Two fermions and an impurity in a one-dimensional trap

Two identical fermions A of mass 1 and an atom B of mass 6 move on a continuous line, each in a harmonic trap with ħ = ω = 1. Pairs repel by gδ(x − x′), with g(AB) = 10. E is the third level of even parity of the internal motion, without the centre of mass's ½.

Bounds are rounded outwards (lower ones down, upper ones up). Gaps come from the printed numbers.

In mass-scaled coordinates this is a plane oscillator, where a pair of reduced mass μ makes a δ line of strength γ = g√μ: 10√(6/7) = 9.2582 for AB. Each ordering fills a wedge of angle φ, with cos²φ = (1/2) × (6/7)/1² = 3/7 (49.107°) for AAB and cos²φ = (6/7) × (6/7)/6² = 1/49 (81.787°) for ABA. Free levels are 3, 5, 5, 7, 7, 7, 9, 9, …, and hard cores on all three pairs give 3 + 180°/49.107° in AAB, so 5 ≤ E ≤ 6.666.

In the free states with (3, 1) and (1, 3) quanta along and across AA, √π V = 2 × 9.2582 × [[108/343, 108/343], [108/343, 138/343]] ≈ [[5.830, 5.830], [5.830, 7.450]], with eigenvalues 0.754 and 12.526, so first order estimates 5 + 12.526/√π = 12.067, beyond even the hard-core value.

Weinstein weakens each line by letting it act on only n Hermite modes. With G their free resolvent, each negative eigenvalue of 1/γ + G(ε) is a level lifted above ε. Take ε = 5.59 and the mode exp(−x²/2), which leaves 5.09 for the motion across. On one line G = Γ(−2.295)/2Γ(−1.795) = −0.2348. Between lines √π G = Σⱼ C(2j, j) 4⁻ʲ cos²ʲφ/(2j + 1 − ε):
AB and the other AB: −1/4.59 − (1/98)/2.59 − (3/19208)/0.59 + 2.66×10⁻⁶/1.41 + 4.74×10⁻⁸/3.41 + …, so the whole series gives G = −0.1253.
On the normalized difference of the AB modes, 1/γ + G = 0.1080 − 0.2348 + 0.1253 ≈ −0.0015. Of three free levels under 5.59, two can stay, so E ≥ 5.59. At 5.64, 0.034 lifts zero of three, too few.

Rayleigh–Ritz with polynomials in each wedge's polar coordinates gives upper bounds. Gaps are relative to the shift from 5, about 1.48.
n | trial functions | lower | upper | gap | time
1 | hard cores | 5.59 | 6.67 | 73% | 60 ms
2 | hard cores | 5.74 | 6.67 | 63% | 70 ms
4 | 36 | 6.480 | 6.552 | 4.9% | 80 ms
8 | 78 | 6.483039 | 6.483085 | 0.0031% | 90 ms
16 | 170 | 6.4830817 | 6.4830840 | 0.00016% | 0.13 s
32 | 272 | 6.48308381 | 6.48308398 | 1.1×10⁻⁵% | 0.24 s
So 6.48308381 ≤ E ≤ 6.48308398.

The same methods enclose the other low levels of this symmetry.
level | free | bounds (lower at n = 8) | all cores hard
lowest | 3 | [4.510220, 4.510228] | 1 + 180°/49.107° ≈ 4.665 in AAB
second | 5 | [5.260988, 5.260991] | 1 + 360°/81.787° ≈ 5.402 in ABA
fourth | 7 | [7.245769, 7.245780] | 3 + 360°/81.787° ≈ 7.402 in ABA
fifth | 7 | [8.144132, 8.144133] | 1 + 360°/49.107° ≈ 8.331 in AAB
sixth | 7 | [8.45863, 8.45883] | 5 + 180°/49.107° ≈ 8.665 in AAB

Scaling all couplings:
g(AB) | lower at n = 16 | upper
1 | 5.5430725 | 5.5430729
5 | 6.2870085 | 6.2870107
20 | 6.5796235 | 6.5796256
100 | 6.6494943 | 6.6494959